Ground-state bootstrap of a Kerr oscillator with one-photon driving

A bosonic mode a has, with no cut-off on the number of quanta,
  H = a†²a² − 3a†a − 2(a† + a) + 0.5(a†²a + a†a²).
Bound its lowest eigenvalue E₀ on both sides.

Bounds, including derived ones, are rounded outwards (lower ones down, upper ones up). Widths and growth factors come from the printed numbers, and keep two significant digits.

Means are taken in a ground state, averaged over complex conjugation, so they are real. The equation of motion is
  [a, H] = 2a†a² + a†a + 0.5a² − 3a − 2
For y(m, n) = ⟨a†ᵐaⁿ⟩, stationarity is the recursion
  2(m − n) y(m + 1, n + 1) + 0.5(m − 2n) y(m + 1, n) + 0.5(2m − n) y(m, n + 1) + (m − n)(m + n − 4) y(m, n) − 0.5n(n − 5) y(m, n − 1) + 0.5m(m − 5) y(m − 1, n) = 0
Some of its first cases, as ⟨[O, H]⟩ = 0, are
  O = a: 2⟨a†a²⟩ + 0.5⟨a²⟩ + ⟨a†a⟩ − 3⟨a⟩ − 2 = 0
  O = a²: 4⟨a†a³⟩ + ⟨a³⟩ + 2⟨a†a²⟩ − 4⟨a²⟩ − 3⟨a⟩ = 0
  O = a†a²: 2⟨a†²a³⟩ + 1.5⟨a†²a²⟩ − ⟨a†a²⟩ + 2⟨a²⟩ − 3⟨a†a⟩ = 0
  O = a³: 6⟨a†a⁴⟩ + 1.5⟨a⁴⟩ + 3⟨a†a³⟩ − 3⟨a³⟩ − 3⟨a²⟩ = 0
No operator lowers the ground energy, so ⟨O†[H, O]⟩ ≥ 0:
  O = a: −2⟨a†²a²⟩ − 1.5⟨a†a²⟩ + 3⟨a†a⟩ + 2⟨a⟩ ≥ 0
  O = a†: 2⟨a†²a²⟩ + 1.5⟨a†a²⟩ + ⟨a†a⟩ − 3 ≥ 0
  O = a†a: −0.5⟨a†a²⟩ + 2⟨a⟩ ≥ 0
  O = a²: −4⟨a†³a³⟩ − 3⟨a†²a³⟩ + 4⟨a†²a²⟩ + 3⟨a†a²⟩ ≥ 0
  O = a†²: 4⟨a†³a³⟩ + 3⟨a†²a³⟩ + 20⟨a†²a²⟩ + 11⟨a†a²⟩ + 8⟨a†a⟩ + 4⟨a⟩ − 8 ≥ 0

For a short certificate, H equals −6.53 + v†Gv, where the positive pivots of G's Gaussian elimination show that it is a sum of squares:
  v = (a², a†a, a, a†, 1), G = [0.078, 0, −0.134, 0, 0.098; 0, 0.922, 0.761, −0.127, −2.41; −0.134, 0.761, 0.8746, −0.098, −2.19; 0, −0.127, −0.098, 0.0234, 0.317; 0.098, −2.41, −2.19, 0.317, 6.5066], pivots ≈ 0.078, 0.92, 0.016, 0.0030, 0.019
So E₀ ≥ −6.53.

By themselves, squares O†O with O above degree 2 add nothing, since their leading terms can't cancel. They count in the rows that impose both ⟨O†O⟩ ≥ 0 and ⟨O†[H, O]⟩ ≥ 0. The table has the least and greatest ⟨H⟩ that the constraints allow, for all O up to a degree, from exactly checked semidefinite duals. The width between them is relative to 1.16, the best upper bound's gain over the best coherent state, whose energy is about −5.318.

constraints | free moments | lower | upper | width | seconds
squares only | 8 | −6.4841 | none | — | 0.02
both, degree 2 | 7 | −6.4838 | −3.645 | 2.4 | 0.03
both, degree 3 | 10 | −6.476892 | −6.464 | 0.011 | 0.05
both, degree 4 | 13 | −6.47681153 | −6.47681152 | 8.6×10⁻⁹ | 0.08

A trial state with 70 oscillator states gives E₀ ≤ −6.47681152. With constraints left out at degree 3, each bound's distance from the opposite end of the best interval, [−6.47681153, −6.47681152], grows by the factor in brackets:

restriction | lower | upper
O above degree 2 only annihilates | −6.4796 (×35) | −3.786 (×210)
O above degree 2 has at most one creation operator | −6.4793 (×31) | −4.801 (×130)
⟨O†[H, O]⟩ ≥ 0 only to degree 2, stationarity kept | −6.4779 (×14) | −5.028 (×110)
⟨O†O⟩ only to degree 2 | −6.4800 (×40) | −6.445 (×2.5)

With ⟨H⟩ at most the trial state's energy, the constraints bound other means, beside uncertified values.

mean of | certified at degree 3 | an optimum with squares only
a†a | [1.80293, 1.80376] | 1.81
a†²a² | [1.9712, 1.9742] | 1.96
a† + a | [2.34499, 2.34569] | 2.34
a†² + a² | [1.64790, 1.64823] | 1.61

The best coherent state, rounded to a = 1.2, gives E₀ ≤ −5.318. On the Fock states |0⟩, |1⟩, |2⟩, |3⟩, |4⟩,
  H = [0, −2, 0, 0, 0; −2, −3, −1.5√2, 0, 0; 0, −1.5√2, −4, −√3, 0; 0, 0, −√3, −3, −1; 0, 0, 0, −1, 0],
and the vector (0.23, 0.74, 1, 0.52, 0.08) gives E₀ ≤ −6.47679. The ratio ⟨a†²a²⟩/⟨a†a⟩² is in [0.6058, 0.6074], so the number distribution is narrower than Poisson's. The variance of a + a† is in [0.7514, 0.7568], below the vacuum's 1.